A sum of squares for the XY model on a tetrahedron

Each site has a spin ½ with Pauli matrices X, Y, Z, and a string is a product of these. Enclose the lowest eigenvalue E₀ of
  (a) H = −2X₁X₂ − 2X₁X₃ − 2X₁X₄ − 2X₂X₃ − 2X₂X₄ − 2X₃X₄ − Y₁Y₂ − Y₁Y₃ − Y₁Y₄ − Y₂Y₃ − Y₂Y₄ − Y₃Y₄
  (b) H = −3X₁X₂ − 3X₁X₃ − 3X₁X₄ − 3X₂X₃ − 3X₂X₄ − 3X₃X₄ + 2Y₁Y₂ + 2Y₁Y₃ + 2Y₁Y₄ + 2Y₂Y₃ + 2Y₂Y₄ + 2Y₃Y₄
  (c) H = −X₁X₂ − X₁X₃ − X₁X₄ − X₂X₃ − X₂X₄ − X₃X₄ − Y₁Y₂ − Y₁Y₃ − Y₁Y₄ − Y₂Y₃ − Y₂Y₄ − Y₃Y₄

Bounds are rounded outwards (lower ones down, upper ones up). Percentages come from the rounded numbers as printed.

(a) Giving each term its own lowest eigenvalue, E₀ ≥ −18. The aim is to write the energy as a constant plus squares A†A, whose means cannot be negative. H is unchanged by the site permutations (1 2 3 4) and (1 2). Average the ground state over the group that these generate, and write ≃ between operators that then have equal means. Then H ≃ −12X₁X₂ − 6Y₁Y₂. In A†A, two strings with real coefficients leave a cross term only if they commute, and a relative factor i reverses that. Take
  A₁ = 10X₁X₄ − 9X₂X₄ − 2iZ₁Y₃X₄ + 3Z₁Z₄
    A₁†A₁ = 194 − 180X₁X₂ − 40Y₁Y₃ − 60Y₁Y₄ + 12Y₃Y₄ ≃ 194 − 180X₁X₂ − 88Y₁Y₂
Let W = A₁†A₁, and compare it with the energy term by term:
operator | coefficient in W | in 15H
X₁X₂ | −180 | −180
Y₁Y₂ | −88 | −90
1 | 194 | 0
So 15H ≃ W − 194 − 2Y₁Y₂. As ⟨W⟩ ≥ 0 and no string's mean exceeds 1 in size, E₀ ≥ (−194 − 2)/15 = −196/15 ≥ −13.0667.

For an upper bound, take these blocks side by side (unnormalized, with Z = 1 on ↑):
  |↑⟩ + |↓⟩ on site 1, with ⟨X₁⟩ = 1, ⟨Y₁⟩ = 0
  3|↑↑↑⟩ + 4|↑↑↓⟩ + 4|↑↓↑⟩ + 4|↑↓↓⟩ + 4|↓↑↑⟩ + 4|↓↑↓⟩ + 4|↓↓↑⟩ + 3|↓↓↓⟩ on sites 2, 3 and 4, with ⟨X₂⟩ = ⟨X₃⟩ = ⟨X₄⟩ = ⟨X₂X₃⟩ = ⟨X₂X₄⟩ = ⟨X₃X₄⟩ = 56/57, ⟨Y₂⟩ = ⟨Y₃⟩ = ⟨Y₄⟩ = 0, ⟨Y₂Y₃⟩ = ⟨Y₂Y₄⟩ = ⟨Y₃Y₄⟩ = 8/57
A term's mean is the product of its parts' means in the blocks. This gives ⟨H⟩ = −2·(56/57) − 2·(56/57) − 2·(56/57) − 2·(56/57) − 2·(56/57) − 2·(56/57) − 8/57 − 8/57 − 8/57 = −232/19 ≤ −12.2105.

Hence −13.0667 ≤ E₀ ≤ −12.2105, a gap of 7.0% of the trial energy's depth below the spectrum's mean (at 0). Numerically (uncertified) E₀ ≈ −12.9282, so the upper bound has 84% of the slack.

(b) Term by term, E₀ ≥ −30. Average as before. Then H ≃ −18X₁X₂ + 12Y₁Y₂. Take
  A₁ = 7 − 6X₂X₄ + 2Y₂Y₃ + 2Y₃Y₄
    A₁² = 93 − 84X₂X₄ + 28Y₂Y₃ + 28Y₃Y₄ + 8Y₂Y₄ ≃ 93 − 84X₁X₂ + 64Y₁Y₂
Let W = 3A₁²:
operator | in W | in 16H
X₁X₂ | 3·(−84) = −252 | −288
Y₁Y₂ | 3·64 = 192 | 192
1 | 3·93 = 279 | 0
So 16H ≃ W − 279 − 36X₁X₂. Thus E₀ ≥ (−279 − 36)/16 = −315/16 = −19.6875.

For an upper bound, take these blocks side by side:
  |↑⟩ + |↓⟩ on site 1, with ⟨X₁⟩ = 1, ⟨Y₁⟩ = 0
  4|↑↑↑⟩ + 3|↑↑↓⟩ + 3|↑↓↑⟩ + 3|↑↓↓⟩ + 3|↓↑↑⟩ + 3|↓↑↓⟩ + 3|↓↓↑⟩ + 4|↓↓↓⟩ on sites 2, 3 and 4, with ⟨X₂⟩ = ⟨X₃⟩ = ⟨X₄⟩ = ⟨X₂X₃⟩ = ⟨X₂X₄⟩ = ⟨X₃X₄⟩ = 42/43, ⟨Y₂⟩ = ⟨Y₃⟩ = ⟨Y₄⟩ = 0, ⟨Y₂Y₃⟩ = ⟨Y₂Y₄⟩ = ⟨Y₃Y₄⟩ = −6/43
This gives ⟨H⟩ = −3·(42/43) − 3·(42/43) − 3·(42/43) − 3·(42/43) − 3·(42/43) − 3·(42/43) + 2·(−6/43) + 2·(−6/43) + 2·(−6/43) = −792/43 ≤ −18.4186.

Hence −19.6875 ≤ E₀ ≤ −18.4186, a gap of 6.9% of the trial energy's depth below the spectrum's mean (at 0). Numerically E₀ ≈ −19.4356, so the upper bound has 80% of the slack.

(c) Term by term, E₀ ≥ −12. Average as before. Then H ≃ −6X₁X₂ − 6Y₁Y₂. Take
  A₁ = 3X₁X₄ − 3X₃X₄ + iY₁Z₃X₄ + iZ₂Y₃X₄ − 2iX₁Y₃Z₄
    A₁†A₁ = 24 − 18X₁X₃ − 6Z₁Z₃ − 12Y₃Y₄ − 6Y₁Y₃ + 6Z₂Z₃ ≃ 24 − 18X₁X₂ − 18Y₁Y₂
Let W = A₁†A₁:
operator | in W | in 3H
X₁X₂ | −18 | −18
Y₁Y₂ | −18 | −18
1 | 24 | 0
So 3H ≃ W − 24. As ⟨W⟩ ≥ 0, E₀ ≥ −8.

For an upper bound, start from the state with X₁X₃ = Y₁Y₃ = X₂X₄ = Y₂Y₄ = 1. With c = cos θ and s = sin θ, U = exp(iθG/2) has U†PU = cP + i·sPG if P anticommutes with G. Apply U in turn for
  G = Y₁Z₃X₄, c₁ = 3/5, s₁ = 4/5
  G = X₂Y₃Z₄, c₂ = 21/29, s₂ = −20/29
  G = Z₁X₃Y₄, c₃ = 24/25, s₃ = −7/25
Only products of the fixed strings have nonzero means in the starting state, so ⟨X₁X₂⟩ = ⟨X₃X₄⟩ = s₁c₃ = 96/125, ⟨X₁X₃⟩ = ⟨X₂X₄⟩ = c₂c₃ − c₁s₂s₃ = 84/145, ⟨X₁X₄⟩ = ⟨X₂X₃⟩ = s₁c₂ = 84/145, ⟨Y₁Y₂⟩ = ⟨Y₃Y₄⟩ = −s₂c₃ − c₁c₂s₃ = 2841/3625, ⟨Y₁Y₃⟩ = ⟨Y₂Y₄⟩ = c₁ = 3/5, ⟨Y₁Y₄⟩ = ⟨Y₂Y₃⟩ = −c₁s₂c₃ − c₂s₃ = 3/5. This gives ⟨H⟩ = −96/125 − 84/145 − 84/145 − 84/145 − 84/145 − 96/125 − 2841/3625 − 3/5 − 3/5 − 3/5 − 3/5 − 2841/3625 = −1134/145 ≤ −7.8206.

Hence −8 ≤ E₀ ≤ −7.8206, a gap of 2.3% of the trial energy's depth below the spectrum's mean (at 0). Numerically E₀ ≈ −8.0000, so the upper bound has all of the slack.